Anisotropic two-mode Rabi model with a Kerr term: bounds on ⟨b†b⟩

A doublet (σz = ±1, σ₊ = σ₋† = |↑⟩⟨↓|) couples to untruncated oscillators a and b. In units of a's quantum,
H = a†a + b†b + 1.5σz + 0.02a†²a² + 0.25(abσ₊ + a†b†σ₋) + 0.4(a†b†σ₊ + abσ₋).
Enclose ⟨b†b⟩ in the lowest of the states that H connects to |0,0,↓⟩ (no quanta in a, none in b).

Bounds, which may include a small safety margin, are rounded outwards (lower ones down, upper ones up), and pivots are rounded down. Widths come from the printed numbers.

abσ₊ annihilates |0,0,↓⟩, and a†b†σ₊ and a†b†σ₋ alternately generate |0,0,↓⟩, |1,1,↑⟩, |2,2,↓⟩, |3,3,↑⟩, |4,4,↓⟩, …. In this chain d(n) = ⟨n|H|n⟩ and β(n) = ⟨n−1|H|n⟩², counting sites from 0.
|2j,2j,↓⟩: d(2j) = 2j + 2j − 1.5 + 0.02(2j)(2j−1) = 0.08j² + 3.96j − 1.5, β(2j) = 0.0625(2j)².
|2j+1,2j+1,↑⟩: d(2j+1) = (2j+1) + (2j+1) + 1.5 + 0.02(2j+1)(2j) = 0.08j² + 4.04j + 3.5, β(2j+1) = 0.16(2j+1)².
Thus d = −1.5, 3.5, 2.54, 7.62, 6.74, 11.9, 11.1, 16.34, … and β = 0, 0.16, 0.25, 1.44, 1, 4, 2.25, 7.84, ….

The lowest state is a trial state for H + εb†b, whose lowest level therefore obeys E(ε) ≤ E(0) + ε⟨b†b⟩. So E(0) is needed from above, and E(±ε) from below. The state ψ = (100, −8, 1) has Σψ² = 10065 and Σdψ² = −15000 + 224 + 2.54 = −14773.46, and the links subtract 2(800√0.16 + 8√0.25) ≥ 648, so ⟨H⟩ ≤ (−14773.46 − 648)/10065 ≤ −1.5321. Its own value of b†b, (64 + 2)/10065 ≈ 0.00656, is no bound.

For ε = 0.05, d(2j) = 0.08j² + 4.06j − 1.5 and d(2j+1) = 0.08j² + 4.14j + 3.55. For any weight q > 0, a link can lower the energy by at most qψ(n)² + (β/q)ψ(n−1)², by a completed square. So H ≥ diag R, with R(n) = d(n) − q(n) − β(n+1)/q(n+1) and q(0) = 0. The weights q(2j) = 1.25(2j) and q(2j+1) = 2(2j+1) give
R(2j) = 0.08j² + 4.06j − 1.5 − 1.25(2j) − 0.08(2j+1) = 0.08j² + 1.4j − 1.58,
R(2j+1) = 0.08j² + 4.14j + 3.55 − 2(2j+1) − 0.05(2j+2) = 0.08j² + 0.04j + 1.45.
Beyond site 3, R(n) ≥ R(4) = 1.54 ≥ x = −1.532, so there the pivots of H − x, eliminated inwards by p(n) = d(n) − x − β(n+1)/p(n+1), are at least q(n). From q(4) = 5, rounding down:
p(3): 9.302 − 1/5 → 9.102
p(2): 4.172 − 1.44/9.102 → 4.0137
p(1): 5.082 − 0.25/4.0137 → 5.0197
p(0): 0.032 − 0.16/5.0197 → 0.0001
All are positive, so E(0.05) ≥ −1.532.

For ε = −0.05, d(2j) = 0.08j² + 3.86j − 1.5 and d(2j+1) = 0.08j² + 3.94j + 3.45. The same q gives R(2j) = 0.08j² + 1.2j − 1.58 and R(2j+1) = 0.08j² − 0.16j + 1.35. Beyond site 3, R(n) ≥ R(4) = 1.14 ≥ x = −1.5327, and from q(4) = 5:
p(3): 9.0027 − 1/5 → 8.8027
p(2): 3.9727 − 1.44/8.8027 → 3.8091
p(1): 4.9827 − 0.25/3.8091 → 4.917
p(0): 0.0327 − 0.16/4.917 → 0.0001
So E(−0.05) ≥ −1.5327.

Hence ⟨b†b⟩ ≥ (−1.532 + 1.5321)/0.05 = 0.002 and ⟨b†b⟩ ≤ (−1.5321 + 1.5327)/0.05 = 0.012. With more digits in the energies, and ⟨b†b⟩ ≈ 0.00666 as the scale:
last site kept | ε | lower | upper | width/⟨b†b⟩
1 | ±0.1 | −0.001 | 0.014 | 2.3
1 | ±0.01 | −0.06 | 0.08 | 21
1 | ±0.001 | −0.64 | 0.65 | 194
3 | ±0.1 | 0.00650 | 0.00682 | 0.048
3 | ±0.01 | 0.00660 | 0.00671 | 0.017
3 | ±0.001 | 0.00628 | 0.00703 | 0.11
5 | ±0.1 | 0.00651 | 0.00681 | 0.045
5 | ±0.01 | 0.006640 | 0.006671 | 0.0047
5 | ±0.001 | 0.0066537 | 0.0066572 | 5.3e-4

The curvature −E″(0) ≈ 0.0030 adds about 0.0030|ε| to the width at small ε, while errors in the energies are divided by |ε|. From the row with last site 5 and ε = ±0.001, 0.0066537 ≤ ⟨b†b⟩ ≤ 0.0066572.